Choosing N-representability conditions beyond P, Q and G: 9 electrons in 7 orbitals of VH₂O₂²⁻

VH₂O₂²⁻, tetrahedral at the metal. Its heavy atoms lie in the xz plane. Bond lengths in Å: V–H2 1.68; V–O4, V–O5 1.66. We keep 9 electrons in 7 localized ROHF/def2-SVP orbitals of the doublet, and freeze the other 34. Filled in the mean field: 1 = sp(O5), 2 = σ(V–H2), 3 = πy(V–O4), 4 = πy(V–O5). Half filled: 5 = d(V). Empty: 6 = dxy(V), 7 = dyz(V).

H = Σ h_pq E_pq + ½ Σ (pq|rs)(E_pq E_rs − δ_qr E_ps), where E_pq = a_p†a_q + b_p†b_q, and a and b annihilate up and down electrons. Our bounds are for this finite model, defined by these rounded integrals, with h_pq = h_qp, (pq|rs) = (qp|rs) = (rs|pq) and all others zero. Repulsion integrals under 8 were replaced by their mean field. All energies are in millihartree.
h11 = −3465, h22 = −2130, h33 = −2200, h44 = −2992, h55 = −2571, h66 = −2538, h77 = −2416, h12 = −15, h14 = −17, h15 = −4, h23 = 10, h24 = 10, h25 = 71, h27 = 174, h34 = 10, h36 = 153, h37 = −111, h46 = 102, h47 = 81, h67 = −88
(11|11) = 833, (11|22) = 184, (11|33) = 185, (11|44) = 628, (11|55) = 263, (11|66) = 308, (11|77) = 279, (22|22) = 534, (22|33) = 215, (22|44) = 215, (22|55) = 334, (22|66) = 308, (22|77) = 330, (33|33) = 627, (33|44) = 216, (33|55) = 333, (33|66) = 368, (33|77) = 341, (44|44) = 627, (44|55) = 333, (44|66) = 368, (44|77) = 341, (55|55) = 718, (55|66) = 602, (55|77) = 625, (66|66) = 605, (66|77) = 560, (77|77) = 600
(14|14) = 94, (16|16) = 14, (17|17) = 8, (25|25) = 9, (27|27) = 33, (36|36) = 60, (37|37) = 34, (46|46) = 60, (47|47) = 34, (56|56) = 23, (57|57) = 14, (67|67) = 28
(11|12) = 8, (11|15) = 22, (11|27) = −16, (11|36) = −19, (11|37) = 15, (11|46) = −126, (11|47) = −94, (11|67) = 49, (22|12) = −8, (22|14) = 9, (22|27) = 39, (22|36) = −32, (22|37) = 22, (22|46) = 32, (22|47) = 22, (33|25) = −12, (33|27) = −25, (33|36) = 93, (33|37) = −69, (33|46) = 30, (33|47) = 22, (33|67) = −46, (44|25) = −12, (44|27) = −25, (44|36) = −30, (44|37) = 22, (44|46) = −93, (44|47) = −69, (44|67) = 46, (55|15) = −18, (55|23) = −13, (55|24) = −13, (55|25) = −23, (55|27) = −80, (55|34) = −10, (55|36) = −84, (55|37) = 63, (55|46) = 84, (55|47) = 63, (66|15) = −12, (66|23) = −10, (66|24) = −10, (66|25) = −24, (66|27) = −67, (66|34) = −12, (66|36) = −68, (66|37) = 39, (66|46) = 68, (66|47) = 39, (77|15) = −14, (77|23) = −12, (77|24) = −12, (77|25) = −21, (77|27) = −71, (77|36) = −66, (77|37) = 54, (77|46) = 66, (77|47) = 54
(14|16) = −35, (14|17) = −27, (16|17) = 10, (27|36) = 13, (27|37) = −10, (27|46) = −13, (27|47) = −10, (36|37) = −42, (36|46) = −17, (36|47) = −9, (36|67) = −11, (37|46) = 9, (46|47) = 42, (46|67) = −11

How cheaply can we bound the energy E of the lowest doublet to within 0.07? The variational 2-RDM (two-electron reduced density matrix) lower bound, or bootstrap, is a semidefinite program. Its unknowns are the one- and two-body moments (expectation values), and it minimizes ⟨H⟩ under conditions that the true state meets. The moments that it finds, the minimizer, need not be those of any state. They can be taken real, and averaged over spin rotations. For an open shell, averaging over rotations makes the program smaller but the bound weaker. We start with the sum rules ⟨N⟩ = 9, ⟨E_pq N⟩ = 9⟨E_pq⟩ and ⟨S²⟩ = ¾, and with ⟨O†O⟩ ≥ 0 for every O that removes two electrons (the P condition), adds two (Q) or moves one (G). At each step we try further conditions, going on to larger ones, up to a limit, if none gains much. We shortlist them by their results, and from that list keep the cheapest that meets the target, or else the cheapest that gains at least three quarters as much as the best.

For orbital 1, say, α1 = a1†a1, β1 = b1†b1, α1′ = 1 − α1, n1 = E11, m1 = 2 − n1, q1 = n1 − 1, S1 is its spin, and z1, s1 and d1 project on zero, single and double occupation. A configuration lists the number of electrons in each orbital. The upper bound comes from a trial state, here the lowest doublet eigenvector, at −12645.235. Its main configurations, with their weights rounded down, are 2222100 96.9%, 2202120 0.41%, 2220120 0.40%, 2202111 0.37%, 2220111 0.36%, 2221110 0.27%. Numbers are computed in floating point unless they are called proved. Proved bounds are rounded outwards. Unproved energies and gains can be off by 1 in their last digit, as we round them so that they add up. Working uses the printed numbers, an expectation value given without working uses the unrounded moments, and a 0 may be a small number rounded.

Step 1. P, Q and G give −12646.205, which leaves a gap of 0.970. We show a few of the moments, rounded, in units of 10⁻⁴. We mostly pick ones that differ a lot from the trial state's, or that a test below depends on.
moment | meaning | trial state | minimizer
d6 | dxy(V) doubly occupied | 98 | 111
S3·S5 | spin correlation of πy(V–O4) and d(V) | −3 | −72
S4·S5 | spin correlation of πy(V–O5) and d(V) | −3 | −74
S5·S6 | spin correlation of d(V) and dxy(V) | 5 | 90
S5·S7 | spin correlation of d(V) and dyz(V) | 0 | 44
E63² | a pair from πy(V–O4) to dxy(V) | −1261 | −1314
E64² | a pair from πy(V–O5) to dxy(V) | −1256 | −1309
Against the trial state, the minimizer changes the terms of H that move no electrons by +1.94. Among the others, it saves most on moving a pair from πy(V–O4) to dxy(V) (−0.32), then a pair from πy(V–O5) to dxy(V) (−0.32), then a pair from σ(V–H2) to dyz(V) (−0.26).

Erdahl's T1 condition is ⟨O†O + OO†⟩ ≥ 0 for any sum O of products of three annihilators. The three-body terms cancel. T2 is like T1, but for products of a creator followed by two annihilators. The negative eigenvalues of the whole T1 matrix, over spin orbitals, add up to −467 in those units, with most weight on products of the orbitals 356 (18%), 456 (18%), 346 (9%) and 357 (9%). Those of T2 add up to −1703, led by 6†56 (8%), 4†45 (7%), 3†35 (7%) and 5†36 (6%).

To find the numbered tests, we scan thousands of simple inequalities at the minimizer, and pick a few that it breaks, favouring short ones with a large estimated gain.

(1) The spin of d(V) can couple to dxy(V) only while that holds one electron, and S5·S6 is −¾ in a singlet and ¼ in a triplet. So S5·S6 ≤ ¼ s6.
⟨¼ s6 − S5·S6⟩ = ¼(163) − 90 ≈ −49, which is impossible. The trial state gives 35. Mixing in 49/84 ≈ 58% of the trial state would repair it, so alone it can close at most that much of the gap.

(2) An odd number of electrons in d(V) leaves a net spin. With Y = q5 and T = 2 S3 + 2 S4 + S5, Y + 2Tz is odd, so its square is at least 1, and averaging over rotations gives 3Y² + 4T² ≥ 3.
⟨Y²⟩ = ⟨1 − s5⟩ = 10000 − 9993 = 7
⟨T²⟩ = ⟨3 s3 + 3 s4 + ¾ s5 + 8 S3·S4 + 4 S3·S5 + 4 S4·S5⟩ = 3(78) + 3(78) + ¾(9993) + 8(−9) + 4(−72) + 4(−74) ≈ 7307
⟨3Y² + 4T² − 3⟩ = 3(7) + 4(7307) − 30000 = −751, which is impossible. The trial state gives 1430.

Braces limit O to some orbitals. Three sets in braces give the orbitals for each of O's three factors. Doublet or quartet limits O to that spin. We can ask that a few orbitals have a positive reduced density matrix, with only the electron numbers and spins that the other orbitals can complete. Its higher moments are new unknowns, shared with any other condition on those orbitals.
A condition's cost is its number of Lagrange multipliers: one for an equation or inequality, and r(r + 1)/2 for each spin block with r rows, which makes 3724 for P, Q and G. Its least eigenvalue is that of its matrix at the current minimizer, in the moments' units, with a row for each distinct product of operators. Its gain is the rise in the bound when we add it and solve again. A density matrix has a row for each allowed state. Higher moments are chosen to make the least eigenvalue as large as possible, even where kept conditions share them.
To search for good orbitals for a type of condition, we estimate the gains of many choices, solve with up to three of the most promising, and list the best. Other candidates may just take the orbitals of a numbered test. In all we solve with 13 conditions, and list 8.
condition | cost | least eigenvalue | gain
(1) alone | 1 | – | 0.196
density matrix of {5,6} | 15 | −24 | 0.204
T1 on {4,5,6} | 37 | −23 | 0.071
T2 on {6,7}†{5}{6,7} | 46 | −54 | 0.250
T1 on {5}{6,7}{3,4,7} | 81 | −57 | 0.352
density matrix of {3,4,5} | 104 | −1.8 | 0.101
density matrix of {5,6,7} | 104 | −6.6 | 0.365
quartet T1 | 630 | −5.6 | 0.048
We keep T1 on {5}{6,7}{3,4,7}, and the gap falls to 0.618.

Step 2.
moment | meaning | trial state | minimizer
m3n6 | holes in πy(V–O4) times electrons in dxy(V) | 323 | 348
m3q5 | holes in πy(V–O4) times excess electrons in d(V) | 0 | −22
S3·S5 | spin correlation of πy(V–O4) and d(V) | −3 | −25
S4·S5 | spin correlation of πy(V–O5) and d(V) | −3 | −25
E72² | a pair from σ(V–H2) to dyz(V) | −498 | −589

The negative eigenvalues of T1 add up to −277, led by 346 (18%), 557 (8%), 356 (7%) and 556 (7%). Those of T2 add up to −1130, led by 6†47 (4%), 6†37 (4%), 7†36 (3%) and 7†46 (3%).

(3) An odd number of electrons in πy(V–O4), πy(V–O5) and dxy(V) leaves a net spin. With Y = m3 + m4 − n6 − 1 and T = S3 + S4 + S6, Y + 2Tz is odd, so 3Y² + 4T² ≥ 3.
⟨Y²⟩ = ⟨1 − m3 − m4 + 3 n6 + 2 z3 + 2 z4 + 2 d6 + 2 m3m4 − 2 m3n6 − 2 m4n6⟩ = 10000 − 264 − 260 + 3(369) + 2(94) + 2(93) + 2(105) + 2(35) − 2(348) − 2(346) = 9849
⟨T²⟩ = ⟨¾ s3 + ¾ s4 + ¾ s6 + 2 S3·S4 + 2 S3·S6 + 2 S4·S6⟩ = ¾(76) + ¾(75) + ¾(158) + 2(−8) + 2(−34) + 2(−35) ≈ 78
⟨3Y² + 4T² − 3⟩ = 3(9849) + 4(78) − 30000 = −141, which is impossible. The trial state gives 12.3.

(4) An orbital that is empty or doubly occupied acts as a spin ½ (Anderson's pseudospin), which adding a pair flips. W = ¼[(n3 − 1)(n5 − 1) + (E35² + E53²)] is a product of the pseudospins of πy(V–O4) and d(V). It is ¼ or −¾ if neither is singly occupied, and otherwise 0. So W ≤ ¼(1 − s5).
⟨¼(1 − s5) − W⟩ = ⟨¼ − ¼ q5 − ¼ s5 + ¼ m3q5 − ½ E53²⟩ = 2500 − ¼(−4) − ¼(9990) + ¼(−22) − ½(6) = −5, which is impossible. The trial state gives 0.

We solve with 16 conditions, and list 9.
condition | cost | least eigenvalue | gain
(4) alone | 1 | – | 0.011
(3) for every choice of orbitals | 35 | – | 0.024
T1 on {5,6,7} | 37 | −9.0 | 0.029
(4) for every choice of orbitals | 42 | – | 0.026
density matrix of {5,6,7} | 104 | −0.86 | 0.037
density matrix of {3,4,6} | 104 | −0.42 | 0.070
T1 on {2,3,6}{3,4,7}{3,4,6,7} | 616 | −11 | 0.145
quartet T1 | 630 | −6.7 | 0.049
T2 on {3,4}†{5,6}{2,3,4,5,6} | 633 | −13 | 0.043
The last addition has cut the gain of the density matrix of {5,6,7} from 0.365 to 0.037. We keep T1 on {2,3,6}{3,4,7}{3,4,6,7}, and the gap falls to 0.473.

Step 3. The unit is now 10⁻⁵.
moment | meaning | trial state | minimizer
m4q5 | holes in πy(V–O5) times excess electrons in d(V) | 1 | −148
S2·S5 | spin correlation of σ(V–H2) and d(V) | −1 | 85
S3·S5 | spin correlation of πy(V–O4) and d(V) | −30 | −214
S5·S6 | spin correlation of d(V) and dxy(V) | 54 | 252
E72² | a pair from σ(V–H2) to dyz(V) | −4981 | −5586

The negative eigenvalues of T1 add up to −1714, led by 356 (11%), 456 (10%), 556 (9%) and 357 (7%). Those of T2 add up to −7065, led by 6†56 (3%), 7†67 (3%), 6†47 (3%) and 6†37 (3%).

(5) W = ¼[(n4 − 1)(n5 − 1) + (E45² + E54²)] is a product of the pseudospins of πy(V–O5) and d(V). It is ¼ or −¾ if neither is singly occupied, and otherwise 0. So W ≤ ¼(1 − s5).
⟨¼(1 − s5) − W⟩ = ⟨¼ − ¼ q5 − ¼ s5 + ¼ m4q5 − ½ E54²⟩ = 25000 − ¼(−62) − ¼(99906) + ¼(−148) − ½(44) = −20, which is impossible. The trial state gives 0.4.

(6) The spin of d(V) can couple to σ(V–H2) only while that holds one electron. So S2·S5 ≤ ¼ s2.
⟨¼ s2 − S2·S5⟩ = ¼(278) − 85 = −15.5, which is impossible. The trial state gives 66.

We solve with 27 conditions, and list 12. From a long list like this one we also drop some at random, but never the best of all.
condition | cost | least eigenvalue | gain
density matrix of {4,5} | 15 | −10 | 0.003
(6) for every choice of orbitals | 42 | – | 0.002
density matrix of {3,4,6} | 104 | −0.88 | 0.010
T2 on {3,4,6}†{5}{2,5,7} | 141 | −19 | 0.001
T1 on {2,4,5,6} | 220 | −49 | 0.008
T1 on {6}{5,6,7}{2,3,4,5,7} | 259 | −84 | 0.015
density matrix of {3,4,6,7} | 847 | −1.8 | 0.092
T1 on {2,3,4,6,7} | 875 | −31 | 0.035
quartet T2 on {2,3,4,6,7} | 1275 | −39 | 0.082
T1 on {2,5,7}{2,3,5,6}{2,4,5,6} | 1516 | −144 | 0.081
T1 on {2,3,4,5,6,7} | 2695 | −186 | 0.127
quartet T2 on {2,3,4,6,7}†{2,4,5,6,7}{3,4,5,6,7} | 2850 | −99 | 0.136
We keep T1 on {2,3,4,5,6,7}, and the gap falls to 0.346.

Step 4.
moment | meaning | trial state | minimizer
z1 | sp(O5) empty | 5 | 6
S1·S5 | spin correlation of sp(O5) and d(V) | 0 | −6
S3·S5 | spin correlation of πy(V–O4) and d(V) | −30 | −126
S5·S6 | spin correlation of d(V) and dxy(V) | 54 | 204
E72² | a pair from σ(V–H2) to dyz(V) | −4981 | −5511
Against the trial state, the minimizer changes the terms of H that move no electrons by +0.89. Among the others, it saves most on moving a pair from σ(V–H2) to dyz(V) (−0.17), then a pair from πy(V–O4) to dxy(V) (−0.14), then a pair from πy(V–O5) to dxy(V) (−0.13).

The negative eigenvalues of T1 add up to −44, led by 557 (25%), 556 (14%), 466 (11%) and 267 (8%). Those of T2 add up to −1998, led by 7†37 (4%), 3†36 (4%), 4†46 (4%) and 6†37 (4%).

(7) This tests a diagonal element of T2 on sp(O5) and d(V), with u = b1†a1a5, writing (u,v) for ⟨u†v + vu†⟩.
(u,u) = ⟨α1β1′α5 + α1′β1α5′⟩ = ⟨½ m1 − z1 + ⅔ S1·S5⟩ = ½(14) − 6 + ⅔(−6) = −3, which is impossible. The trial state gives 0.3.

T2′ extends T2 by letting each of its two squares add its own single annihilators, on any of the same orbitals, to O.
We solve with 11 conditions, and list 8.
condition | cost | least eigenvalue | gain
density matrix of {1,5} | 15 | −0.80 | 0.001
T2 on {1,5} | 39 | −3.2 | 0.001
density matrix of {3,4,6,7} | 847 | −1.0 | 0.072
T2 on {2,3,6,7}†{3,6}{2,6,7} | 1200 | −6.4 | 0.002
quartet T2 on {2,3,4,6,7}†{2,4,5,6,7}{3,4,5,6,7} | 2850 | −21 | 0.051
T1 on {5,6,7}{3,4,5,6,7}{1,2,3,4,6,7} | 3646 | −7.8 | 0.002
all of T1 | 6958 | −8.3 | 0.011
T2′ on {2,3,4,6,7}†{2,3,4,6}{3,4,6,7} | 9150 | −72 | 0.173
We keep T2′ on {2,3,4,6,7}†{2,3,4,6}{3,4,6,7}, and the gap falls to 0.173.

Step 5.
moment | meaning | trial state | minimizer
z1 | sp(O5) empty | 5 | 6
S3·S5 | spin correlation of πy(V–O4) and d(V) | −30 | −143
S5·S6 | spin correlation of d(V) and dxy(V) | 54 | 214
E72² | a pair from σ(V–H2) to dyz(V) | −4981 | −5229
E51m3 | an electron from sp(O5) to d(V), times holes in πy(V–O4) | 36 | 130

The negative eigenvalues of T1 add up to −32, led by 556 (15%), 466 (13%), 557 (10%) and 467 (8%). Those of T2 add up to −607, led by 2†25 (5%), 6†56 (4%), 7†57 (4%) and 4†45 (3%).

(8) This tests the amplitude for moving an electron from sp(O5) to d(V) with the T2 operators u = b1†a1b3, v = b1†a1b6 and w = b1†b3a5.
(u,u) = ⟨α1β1′β3 + α1′β1β3′⟩ = ⟨½ m1 − z1 − ⅔ S1·S3⟩ = ½(13) − 6 − ⅔(0) = 0.5
(v,v) = ⟨α1β1′β6 + α1′β1β6′⟩ = ⟨½ m1 − z1 − ⅔ S1·S6⟩ = ½(13) − 6 − ⅔(0) = 0.5
(w,w) = ⟨β1′β3α5 + β1β3′α5′⟩ = ⟨¼ m1 + ¼ m3 − ¼ m1m3 + ¼ m1q5 − ¼ m3q5 − ⅓ S1·S3 + ⅓ S1·S5 − ⅓ S3·S5⟩ = ¼(13) + ¼(2569) − ¼(7) + ¼(1) − ¼(1) − ⅓(0) + ⅓(−6) − ⅓(−143) ≈ 689
(u,v) = ⟨−b6†b3α1′ + b6†b3β1′⟩ = ⟨−⅙ E63m1 + ⅓ E61E13⟩ = −⅙(5) + ⅓(2) ≈ −0.2
(u,w) = ⟨−a5†a1β1′ + a5†a1β3′⟩ = ⟨−½ E51m1 + ⅓ E51m3 − ⅙ E53E31⟩ = −½(1) + ⅓(130) − ⅙(57) ≈ 33
(v,w) = ⟨−a1†b6†b3a5⟩ = ⟨−⅙ E13E65 − ⅓ E63E15⟩ = −⅙(−28) − ⅓(51) ≈ −12.3
For O = 20u − 8v − w, (O,O) = 400(0.5) + 64(0.5) + 689 − 320(−0.2) − 40(33) + 16(−12.3) ≈ −532, which is impossible. The trial state gives 356.

We solve with 10 conditions, and list 9.
condition | cost | least eigenvalue | gain
(8) with any coefficients | 6 | −1.2 | 0.002
T2 on {1}†{1,5}{3,6} | 46 | −1.2 | 0.003
quartet T1 | 630 | −0.13 | 0.000
density matrix of {1,2,3,5} | 847 | −0.13 | 0.007
density matrix of {3,4,6,7} | 847 | −0.13 | 0.006
all of T1 | 6958 | −4.8 | 0.006
T2′ on {1,2,3,4,6,7}†{2,5}{2,3,4,6,7} | 9741 | −36 | 0.047
T2′ on {2,3,4,6,7} | 10455 | −4.7 | 0.021
quartet T2 | 10878 | −12 | 0.049
We keep T2′ on {1,2,3,4,6,7}†{2,5}{2,3,4,6,7}, and the gap falls to 0.126.

Step 6. The unit is now 10⁻⁶.
moment | meaning | trial state | minimizer
z1 | sp(O5) empty | 47 | 64
S4·S5 | spin correlation of πy(V–O5) and d(V) | −301 | −1006
S5·S6 | spin correlation of d(V) and dxy(V) | 542 | 1647
E52 | an electron from σ(V–H2) to d(V) | 698 | 223
E51m3 | an electron from sp(O5) to d(V), times holes in πy(V–O4) | 357 | 1257

The negative eigenvalues of T1 add up to −361, led by 466 (16%), 556 (14%), 467 (11%) and 267 (8%). Those of T2 add up to −3768, led by 1†15 (3%), 1†34 (3%), 5†56 (3%) and 5†35 (3%).

(9) This tests the amplitude for moving an electron from sp(O5) to d(V) with the T2 operators u = b1†a1b3, v = b1†a1b2 and w = b1†b3a5.
(u,u) = ⟨α1β1′β3 + α1′β1β3′⟩ = ⟨½ m1 − z1 − ⅔ S1·S3⟩ = ½(142) − 64 − ⅔(0) = 7
(v,v) = ⟨α1β1′β2 + α1′β1β2′⟩ = ⟨½ m1 − z1 − ⅔ S1·S2⟩ = ½(142) − 64 − ⅔(0) = 7
(w,w) = ⟨β1′β3α5 + β1β3′α5′⟩ = ⟨¼ m1 + ¼ m3 − ¼ m1m3 + ¼ m1q5 − ¼ m3q5 − ⅓ S1·S3 + ⅓ S1·S5 − ⅓ S3·S5⟩ = ¼(142) + ¼(25650) − ¼(72) + ¼(1) − ¼(−24) − ⅓(0) + ⅓(−38) − ⅓(−989) ≈ 6753
(u,v) = ⟨−b3†b2α1′ + b3†b2β1′⟩ = ⟨−⅙ E32m1 + ⅓ E31E12⟩ = −⅙(25) + ⅓(14) = 0.5
(u,w) = ⟨−a5†a1β1′ + a5†a1β3′⟩ = ⟨−½ E51m1 + ⅓ E51m3 − ⅙ E53E31⟩ = −½(9) + ⅓(1257) − ⅙(583) ≈ 317
(v,w) = ⟨−a5†b3†b2a1⟩ = ⟨−⅙ E31E52 − ⅓ E51E32⟩ = −⅙(−202) − ⅓(351) ≈ −83
For O = 20u − 6v − w, (O,O) = 400(7) + 36(7) + 6753 − 240(0.5) − 40(317) + 12(−83) = −3991, which is impossible. The trial state gives 4062.

We solve with 6 conditions, and list 5.
condition | cost | least eigenvalue | gain
(9) with any coefficients | 6 | −9.5 | 0.001
quartet T1 | 630 | 43 | 0.000
density matrix of {1,3,5,7} | 847 | −1.2 | 0.007
T2 on {1,2,3,5} | 2380 | −21 | 0.003
all of T1 | 6958 | −55 | 0.008
We keep the density matrix of {1,3,5,7}, and the gap falls to 0.119.

Step 7. The unit is now 10⁻⁵.
moment | meaning | trial state | minimizer
S3·S5 | spin correlation of πy(V–O4) and d(V) | −30 | −100
S4·S5 | spin correlation of πy(V–O5) and d(V) | −30 | −100
S5·S6 | spin correlation of d(V) and dxy(V) | 54 | 164
E52 | an electron from σ(V–H2) to d(V) | 70 | 28
E72² | a pair from σ(V–H2) to dyz(V) | −4981 | −5136
Against the trial state, the minimizer changes the terms of H that move no electrons by +0.338. Among the others, it saves most on moving an electron from σ(V–H2) to d(V) (−0.054), then a pair from σ(V–H2) to dyz(V) (−0.051), then a pair from πy(V–O4) to dxy(V) (−0.041).

The negative eigenvalues of T1 add up to −28, led by 466 (19%), 467 (14%), 267 (11%) and 556 (9%). Those of T2 add up to −321, led by 2†26 (4%), 5†56 (4%), 5†35 (3%) and 4†46 (3%).

We solve with 4 conditions, and list 3.
condition | cost | least eigenvalue | gain
density matrix of {1,2,5,6} | 847 | −0.15 | 0.005
all of T1 | 6958 | −5.5 | 0.008
T2 on {1,2,3,4,5,6,7}†{3,6}{1,2,3,4,5,6,7} | 17199 | −3.7 | 0.003
We keep all of T1, and the gap falls to 0.111.

In one more step we solve with 4 conditions, but the one that we would keep narrows the gap by only 4%. We stop without it.

These seven additions cost 30088, and fall short of the target. Leaving out each addition in turn would lose 0.000, 0.000, 0.000, 0.196, 0.049, 0.007 and 0.008. For comparison, P, Q and G would leave 0.335 with all of T1 at a cost of 6958, or 0.040 with all of T2′ at a cost of 74781.

For the member of the multiplet with Sz = S, which S₊ annihilates, instead of the average over rotations, P, Q and G alone would cost 10675 and leave an energy gap of 0.310.

For the conditions that we kept, the Lagrange multipliers write H as a constant plus terms with nonnegative expectation values (a sum-of-squares certificate, too long to print). Rounding them and the trial state, checking in exact arithmetic and rounding the result outwards proves −12645.346 ≤ E ≤ −12645.234.
Evaluating the certificate in the trial state shows where the remaining gap is, rounded so as to add up: 0.029 in Q, 0.017 in G, 0.036 in T2′ on {2,3,4,6,7}†{2,3,4,6}{3,4,6,7}, 0.020 in T2′ on {1,2,3,4,6,7}†{2,5}{2,3,4,6,7}, 0.003 in the density matrix of {1,3,5,7} and 0.006 in all of T1. The other conditions have under 0.001 each.